Traces of powers of H for a compass model in a field on an open chain of three sites

Each site has a spin ½ with Pauli matrices X, Y, Z, and a string is a product of these. From symmetries and four moments of the spectrum, bound the lowest eigenvalue E₀ of
  (a) H = −2Z₁Z₂ − 2X₂X₃ − Y₁ − Y₂ − Y₃
  (b) H = −Z₁Z₂ − X₂X₃ − 2X₁ − 2X₂ − 2X₃
  (c) H = 2Z₁Z₂ + 2X₂X₃ − 2X₁ − X₂ − 2X₃

Bounds are rounded outwards (lower ones down, upper ones up). Percentages come from the rounded numbers as printed.

(a) Let τ be the trace divided by 8, which picks out the constant term. Then τ(H) = 0 and τ(H²) = 4 + 4 + 1 + 1 + 1 = 11. The commuting pairs give
  2(−2Z₁Z₂)(−Y₃) = 4Z₁Z₂Y₃
  2(−2X₂X₃)(−Y₁) = 4Y₁X₂X₃
  2(−Y₁)(−Y₂) = 2Y₁Y₂
  2(−Y₁)(−Y₃) = 2Y₁Y₃
  2(−Y₂)(−Y₃) = 2Y₂Y₃
so H² = 11 + 4Z₁Z₂Y₃ + 4Y₁X₂X₃ + 2Y₁Y₂ + 2Y₁Y₃ + 2Y₂Y₃. Pairing equal strings, τ(H³) = 0 and τ(H⁴) = 11² + 4² + 4² + 2² + 2² + 2² = 165.

By Samuelson's inequality, a value taken by a fraction w of a list is within √(variance·(1/w − 1)) of its mean. With w = 1/8, E₀ ≥ −√(11·7) = −√77 ≥ −8.7750.

The string X₁Z₂X₃ anticommutes with every term, so −E₀ is a level of equal multiplicity, and E₀² fills at least 1/4 of the spectrum of H². For H², the variance is τ(H⁴) − τ(H²)². Here the mean is 11 and the variance is 165 − 121 = 44. So E₀² ≤ 11 + √(44·3) = 11 + 2√33, and E₀ ≥ −4.7423.

The best mixed state proportional to (H − b)² has as its energy the lower root of τ(H²)x² − τ(H³)x − τ(H²)². From 11x² − 121 = 0, E₀ ≤ −√11 ≤ −3.3166. To do better, take the state (unnormalized, with Z = 1 on ↑):
  −4i|↑↑↑⟩ + 7|↑↑↓⟩ + 4|↑↓↑⟩ + i|↑↓↓⟩ + |↓↑↑⟩ + 4i|↓↑↓⟩ + 7i|↓↓↑⟩ − 4|↓↓↓⟩ on sites 1, 2 and 3, with ⟨Y₁⟩ = ⟨Y₃⟩ = 32/41, ⟨Y₂⟩ = 23/41, ⟨Z₁Z₂⟩ = ⟨X₂X₃⟩ = 24/41
This gives ⟨H⟩ = −2·(24/41) − 2·(24/41) − 32/41 − 23/41 − 32/41 = −183/41 ≤ −4.4634.

Hence −4.7423 ≤ E₀ ≤ −4.4634, a gap of 6.2% of the trial energy's depth below the spectrum's mean (at 0). Numerically (uncertified) E₀ ≈ −4.4641, so the lower bound has over 99% of the slack.

(b) Here τ(H²) = 1 + 1 + 4 + 4 + 4 = 14. The commuting pairs give
  2(−Z₁Z₂)(−2X₃) = 4Z₁Z₂X₃
  2(−X₂X₃)(−2X₁) = 4X₁X₂X₃
  2(−X₂X₃)(−2X₂) = 4X₃
  2(−X₂X₃)(−2X₃) = 4X₂
  2(−2X₁)(−2X₂) = 8X₁X₂
  2(−2X₁)(−2X₃) = 8X₁X₃
  2(−2X₂)(−2X₃) = 8X₂X₃
so H² = 14 + 4Z₁Z₂X₃ + 4X₁X₂X₃ + 4X₃ + 4X₂ + 8X₁X₂ + 8X₁X₃ + 8X₂X₃. Pairing equal strings, τ(H³) = −8 − 2·4 − 2·4 = −24 and τ(H⁴) = 14² + 4² + 4² + 4² + 4² + 8² + 8² + 8² = 452.

With w = 1/8, E₀ ≥ −√(14·7) = −7√2 ≥ −9.8995.

The same inequality holds for the spectrum of (H − 3/2)². For (H − a)², the mean is τ(H²) + a² and the variance is τ(H⁴) − τ(H²)² − 4aτ(H³) + 4a²τ(H²). Here the mean is 14 + 9/4 = 65/4 and the variance is 452 − 196 + 144 + 126 = 526. So (E₀ − 3/2)² ≤ 65/4 + √(526·7) = 65/4 + √3682, and E₀ ≥ −7.271.

From 14x² + 24x − 196 = 0, E₀ ≤ −6/7 − 19√2/7 ≤ −4.6957. To do better, take these blocks side by side:
  5|↑↑⟩ + 4|↑↓⟩ + 4|↓↑⟩ + 5|↓↓⟩ on sites 1 and 2, with ⟨X₁⟩ = ⟨X₂⟩ = 40/41, ⟨Z₁Z₂⟩ = 9/41
  |↑⟩ + |↓⟩ on site 3, with ⟨X₃⟩ = 1
A term's mean is the product of its parts' means in the blocks. This gives ⟨H⟩ = −9/41 − 40/41 − 2·(40/41) − 2·(40/41) − 2 = −291/41 ≤ −7.0975.

Hence −7.271 ≤ E₀ ≤ −7.0975, a gap of 2.4% of the trial energy's depth below the spectrum's mean (at 0). Numerically E₀ ≈ −7.0990, so the lower bound has over 99% of the slack.

(c) Here τ(H²) = 4 + 4 + 4 + 1 + 4 = 17. The commuting pairs give
  2(2Z₁Z₂)(−2X₃) = −8Z₁Z₂X₃
  2(2X₂X₃)(−2X₁) = −8X₁X₂X₃
  2(2X₂X₃)(−X₂) = −4X₃
  2(2X₂X₃)(−2X₃) = −8X₂
  2(−2X₁)(−X₂) = 4X₁X₂
  2(−2X₁)(−2X₃) = 8X₁X₃
  2(−X₂)(−2X₃) = 4X₂X₃
so H² = 17 − 8Z₁Z₂X₃ − 8X₁X₂X₃ − 4X₃ − 8X₂ + 4X₁X₂ + 8X₁X₃ + 4X₂X₃. Pairing equal strings, τ(H³) = 2·4 + 8 − 2·(−4) = 24 and τ(H⁴) = 17² + 8² + 8² + 4² + 8² + 4² + 8² + 4² = 593.

With w = 1/8, E₀ ≥ −√(17·7) = −√119 ≥ −10.9088.

The same inequality holds for the spectrum of (H − 2)². Here the mean is 17 + 4 = 21 and the variance is 593 − 289 − 192 + 272 = 384. So (E₀ − 2)² ≤ 21 + √(384·7) = 21 + 8√42, and E₀ ≥ −6.535.

From 17x² − 24x − 289 = 0, E₀ ≤ −3.4772. To do better, take these blocks side by side:
  |↑↑⟩ − 2|↑↓⟩ + 2|↓↑⟩ − |↓↓⟩ on sites 1 and 2, with ⟨X₁⟩ = 4/5, ⟨X₂⟩ = −4/5, ⟨Z₁Z₂⟩ = −3/5
  |↑⟩ + |↓⟩ on site 3, with ⟨X₃⟩ = 1
This gives ⟨H⟩ = 2·(−3/5) + 2·(−4/5) − 2·(4/5) + 4/5 − 2 = −28/5 = −5.6.

Hence −6.535 ≤ E₀ ≤ −5.6, a gap of 17% of the trial energy's depth below the spectrum's mean (at 0). Numerically E₀ ≈ −5.6056, so the lower bound has over 99% of the slack.